A bulk donor with uniaxial chiral spin–orbit coupling

In effective atomic units, H = ½p² + 0.6(σ_xp_x + σ_yp_y) + σ_zp_z − 1/r, with Pauli matrices σ. Enclose E, the lowest level with J_z = L_z + σ_z/2 = 1/2, in the 3D continuum.

Bounds are rounded outwards (lower ones down, upper ones up). Gaps and percentages come from the printed numbers.

Without the attraction, H₀ has the lowest band ½p² − √((0.6p_x)² + (0.6p_y)² + p_z²). Its minimum is at |p| = 1, where the energy is E₀ = −1²/2 = −0.5.

Absorbing the coupling into a matrix gauge field costs at most (0.36 + 0.36 + 1)/2, so the diamagnetic inequality gives E ≥ −0.5 − 0.86 = −1.36. Giving 0.245p² to the attraction puts its lowest level in this sector, n = 1, at −0.5/0.49. Then the band of H₀ − 0.245p² starts at −1²/1.02 = −50/51. Together, E ≥ −2.0009. From above, the trial function e^(−λr) with nℓ, m, spin = 1s, 0, ↑ has ⟨H⟩ = 0.5λ² − λ, and λ = 1 gives E ≤ −0.5.

To prove E ≥ ε, show that H − ε has no negative eigenvalue. For a share t of the kinetic energy, write H − ε = [t(p² + λ²)/2 − 1/r] + W. The bracket is diagonal in the Sturmians, which are Coulomb functions with the common exponent λ and ⟨1/r⟩ = 1, here times i^ℓ. Its entries are tλn − 1, with n = radial nodes + ℓ + 1, so only the first few are negative. If W ≥ 0, then W ≥ WP(PWP)⁻¹PW for any projector P (Aronszajn), and with P on a few Sturmians that leaves a finite matrix. For one function φ, with w = ⟨s, Wφ⟩ on each Sturmian s, the determinant changes sign, so that one negative eigenvalue is lifted, if ⟨φ, Wφ⟩ + Σw²/(tλn − 1) < 0. Sturmians left out of a table have w = 0.

Take t = 0.39, λ = 1.8 and ε = −1.46. Then the band of H₀ − 0.195p² starts at −1²/1.22 = −50/61. That is at least ε + tλ²/2 = −0.8282, so W ≥ 0. For the single Sturmian φ with nℓ, m, spin = 1s, 0, ↑,
  Wφ = [1.098/r − 0.16 + 0.6(σ_xp_x + σ_yp_y) + σ_zp_z]φ.
The table has each operator's element between s and φ at λ = 1. By scaling, w is their sum with the weights −0.16/1.8 ≈ −0.088889, 0.6 and 1, plus 1.098 for s = φ.
s (nℓ, m, spin) | overlap | σ_xp_x + σ_yp_y | σ_zp_z | w | tλn − 1 | w²/(tλn − 1)
1s, 0, ↑ | 1 | 0 | 0 | 1.009 | −0.298 | −3.416
2s, 0, ↑ | −√2/2 | 0 | 0 | 0.06285 | 0.404 | 0.0098
2p, 1, ↓ | 0 | −1 | 0 | −0.6000 | 0.404 | 0.8911
2p, 0, ↑ | 0 | 0 | √2/2 | 0.7071 | 0.404 | 1.238
The last column and ⟨φ, Wφ⟩ = 1.009 add up to −0.27 < 0. That lifts the bracket's only negative entry, so E ≥ −1.46.

A mixture φ = Σ c·s does better, at t = 0.3, λ = 1.8 and ε = −1.228. Then the band of H₀ − 0.15p² starts at −1²/1.4 = −5/7. That covers ε + tλ²/2 = −0.742. With ⟨X⟩ for ⟨s, Xφ⟩ at λ = 1.8,
  w = ⟨s, Wφ⟩ = 1.26·n·c − 0.392⟨1⟩ + 0.6⟨σ_xp_x + σ_yp_y⟩ + ⟨σ_zp_z⟩.
s (nℓ, m, spin) | c | ⟨1⟩ | ⟨σ_xp_x + σ_yp_y⟩ | ⟨σ_zp_z⟩ | w | tλn − 1 | w²/(tλn − 1)
1s, 0, ↑ | 15 | 8.726 | −4.000 | −3.536 | 9.543 | −0.46 | −198.0
2s, 0, ↑ | −1 | −7.0037 | 0 | 0 | 0.2255 | 0.08 | 0.64
2p, 1, ↓ | 4 | 4.4444 | −15.000 | 0 | −0.6622 | 0.08 | 5.481
2p, 0, ↑ | −5 | −5.55556 | 0 | 10.6066 | 0.1844 | 0.08 | 0.43
3s, 0, ↑ | 0 | 0.6804 | 2.309 | 2.041 | 3.160 | 0.62 | 16.11
3p, 1, ↓ | 0 | −2.222 | 1.414 | 0 | 1.719 | 0.62 | 4.766
3p, 0, ↑ | 0 | 2.778 | 0 | −1.000 | −2.089 | 0.62 | 7.039
3d, 1, ↓ | 0 | 0 | 7.071 | −4.000 | 0.2426 | 0.62 | 0.095
3d, 0, ↑ | 0 | 0 | 3.266 | −5.774 | −3.814 | 0.62 | 23.46
Here Σ cw = 139.3 and the last column sums to −140.0. Their total is negative, so E ≥ −1.228.

Now P takes all Sturmians with n ≤ N. The upper bound is Rayleigh–Ritz's in the same shells, with its own λ, and both are checked in interval arithmetic.
N | functions | λ | t | lower | upper | gap/binding | seconds, given λ
1 | 1 | 1.7 | 0.41 | −1.45 | −0.50 | 1.5 | 0.008
2 | 4 | 1.5 | 0.36 | −1.199 | −1.053 | 0.23 | 0.008
3 | 9 | 1.5 | 0.339 | −1.139 | −1.104 | 0.056 | 0.01
5 | 25 | 1.5 | 0.33 | −1.12346 | −1.12239 | 0.0017 | 0.009
7 | 49 | 1.5 | 0.33 | −1.123047 | −1.123017 | 4.8e-5 | 0.01
10 | 100 | 1.5 | 0.33 | −1.12303612 | −1.12303600 | 1.9e-7 | 0.02
The binding energy obeys 0.62303600 ≤ E₀ − E ≤ 0.62303612, and relative gaps use its lower end. The earlier lower bounds fall short of the best upper one by 38% (diamagnetic inequality), 141% (shared kinetic energy), 54% (one-function projection) and 17% (mixture).

Perturbation theory from −1/2 adds −0.86 (ℓ = 1) at second order. Its total, −1.360, is below the best lower bound by 38% of the binding energy.

Keeping only the lowest angular momenta, at N = 7 and the same λ, with t searched afresh:
max ℓ | its weight in ψ at N = 10 (uncertified) | lower | upper
0 | 0.5935 | −1.45 | −0.49
1 | 0.3491 | −1.175 | −1.078
2 | 0.0455 | −1.1328 | −1.111
3 | 0.0105 | −1.1241 | −1.1218
4 | 0.0011 | −1.12319 | −1.12277

The best Ritz function's moments (uncertified), with the first trial's in brackets, are ⟨1/r⟩ ≈ 1.16 (1.00), ⟨r⟩ ≈ 1.26 (1.50), ⟨σ_xp_x + σ_yp_y⟩ ≈ −0.469 (0), ⟨σ_zp_z⟩ ≈ −0.809 (0) and ⟨σ_z⟩ ≈ 0.823 (1.00).

Other levels, bounded the same way:
sector | level | lower | upper | level − E ≥ | ≤
J_z = 3/2 | 1 | −0.67732 | −0.67731 | 0.44571 | 0.44573
J_z = 5/2 | 1 | −0.58108 | −0.58103 | 0.54195 | 0.54201

The sector's lowest level of H + g(σ_xp_x + σ_yp_y) is concave in g, and its slope is the mean ⟨σ_xp_x + σ_yp_y⟩. So the chords between lower bounds at ±g and E ≤ −1.12303600 enclose that mean.
g | lower at g | lower at −g | mean ≥ | ≤
0.2 | −1.24148978 | −1.05023810 | −0.60 | −0.36
0.02 | −1.13264292 | −1.11388857 | −0.481 | −0.457
0.002 | −1.12397594 | −1.12210089 | −0.4700 | −0.4675